Heisenberg network of six spins with a uniform cavity mode

With Pauli matrices X, Y, Z, and no cut-off on the quanta, whose energy is the unit,
H = h + a†a + gV(a + a†), g = 0.2,
h = X₁ + X₂ + X₃ + X₄ + X₅ + X₆ + 0.25(X₁X₂ + Y₁Y₂ + Z₁Z₂ + X₁X₆ + Y₁Y₆ + Z₁Z₆ + X₂X₃ + Y₂Y₃ + Z₂Z₃ + X₂X₄ + Y₂Y₄ + Z₂Z₄ + X₂X₅ + Y₂Y₅ + Z₂Z₅ + X₃X₄ + Y₃Y₄ + Z₃Z₄ + X₃X₅ + Y₃Y₅ + Z₃Z₅ + X₃X₆ + Y₃Y₆ + Z₃Z₆ + X₄X₅ + Y₄Y₅ + Z₄Z₅),
V = Z₁ + Z₂ + Z₃ + Z₄ + Z₅ + Z₆.
Enclose the lowest energy E.

Bounds are rounded outwards (lower ones down, upper ones up). Gaps come from the printed numbers.

h has the lowest level −4.4571. With |A|² = A†A, dropping |a + gV|² leaves h − 0.04V² ≥ −4.628, where
V² = 6 + 2(Z₁Z₂ + Z₁Z₃ + Z₁Z₄ + Z₁Z₅ + Z₁Z₆ + Z₂Z₃ + Z₂Z₄ + Z₂Z₅ + Z₂Z₆ + Z₃Z₄ + Z₃Z₅ + Z₃Z₆ + Z₄Z₅ + Z₄Z₆ + Z₅Z₆).
The bound ignores the commutators
C = [h, V] = −2i(Y₁ + Y₂ + Y₃ + Y₄ + Y₅ + Y₆),
D = [V, C] = −4(X₁ + X₂ + X₃ + X₄ + X₅ + X₆),
C†C = 24 + 8(Y₁Y₂ + Y₁Y₃ + Y₁Y₄ + Y₁Y₅ + Y₁Y₆ + Y₂Y₃ + Y₂Y₄ + Y₂Y₅ + Y₂Y₆ + Y₃Y₄ + Y₃Y₅ + Y₃Y₆ + Y₄Y₅ + Y₄Y₆ + Y₅Y₆).

Eigenstates have ⟨[H, Va]⟩ = ⟨(C − V)a − gV²⟩ = 0. Adding cg times this and its adjoint turns the square into |a + g(1 − c)V − gcC|², and leaves h − g²[(1 + c²)V² − c(1 − c)D + c²C†C]. Its lowest level, a lower bound on E for any c, is at least −4.563 at c = 0.15, −4.556 at 0.2, −4.555 at 0.25, −4.561 at 0.3 and −4.595 at 0.4 (near the best of eleven values tried, 20 ms in all). For c = 0.25 the operator is
h − 0.0425V² + 0.0075D − 0.0025C†C = −0.315 + 0.97(X₁ + X₂ + X₃ + X₄ + X₅ + X₆) + 0.25(X₁X₂ + X₁X₆ + X₂X₃ + X₂X₄ + X₂X₅ + X₃X₄ + X₃X₅ + X₃X₆ + X₄X₅) + 0.23(Y₁Y₂ + Y₁Y₆ + Y₂Y₃ + Y₂Y₄ + Y₂Y₅ + Y₃Y₄ + Y₃Y₅ + Y₃Y₆ + Y₄Y₅) + 0.165(Z₁Z₂ + Z₁Z₆ + Z₂Z₃ + Z₂Z₄ + Z₂Z₅ + Z₃Z₄ + Z₃Z₅ + Z₃Z₆ + Z₄Z₅) − 0.02(Y₁Y₃ + Y₁Y₄ + Y₁Y₅ + Y₂Y₆ + Y₄Y₆ + Y₅Y₆) − 0.085(Z₁Z₃ + Z₁Z₄ + Z₁Z₅ + Z₂Z₆ + Z₄Z₆ + Z₅Z₆).

The adiabatic bound works with the coordinate q = (a + a†)/2 instead. The zero-point energy of an oscillator of frequency κ gives a†a ≥ (1 − κ²)q² − (1 − κ)/2, and what is left can be minimized at each q. The lowest level of h + 0.4qV is concave in q, so it lies above its chords, and its slope is at most 2.4 in size. At q = 0, ±0.2, …, ±1.4 it is at least −4.458, −4.47, −4.508, −4.571, −4.657, −4.766, −4.895, −5.042. With κ = 0.65 the worst piece is −4.458 − 0.06q + 0.5775q² − 0.175, at q ≈ 0.052, so E ≥ −4.635. A finer and wider grid gives −4.548 at κ = 0.82, and a coherent state at q = 0 gives E ≤ −4.457.

Ritz gives −4.5105 with 1 quantum, −4.51505 with 2 and −4.5154731 with 4. From below, E ≥ x if every 64×64 pivot Fₙ = h + n − x − (n + 1)g²VFₙ₊₁⁻¹V is positive, where a completed square shows Fₙ ≥ n/2 for large n. With that and Ritz at 17 quanta, E is in [−4.5154751, −4.5154750] (90 ms). Relative to the shift from h's level (≈ 0.0584) the gaps are 193% (square), 68% (commutator) and 56% (adiabatic).

uncertified means | h | V² | D | C†C
lowest level at c = 0 | −4.45 | 4.54 | 15.95 | 14.01
at c = 0.25 | −4.45 | 4.47 | 15.97 | 14.27
Ritz state, with ⟨a†a⟩ ≈ 0.025 | −4.41 | 4.32 | 15.82 | 15.78

As g varies, with the lower bounds on the left:
g | square | commutator (c) | adiabatic (κ) | E | coherent state
0.05 | −4.468 | −4.463 (0.2) | −4.463 (0.99) | [−4.461, −4.460] | −4.457
0.1 | −4.498 | −4.480 (0.2) | −4.479 (0.96) | [−4.471, −4.470] | −4.457
0.15 | −4.551 | −4.510 (0.25) | −4.508 (0.9) | [−4.489, −4.488] | −4.457
0.2 | −4.628 | −4.555 (0.25) | −4.548 (0.82) | [−4.516, −4.515] | −4.457
0.3 | −4.876 | −4.706 (0.25) | −4.685 (0.55) | [−4.609, −4.608] | −4.457
0.4 | −5.597 | −5.373 (0.15) | −5.559 (0.05) | [−5.141, −5.140] | −5.070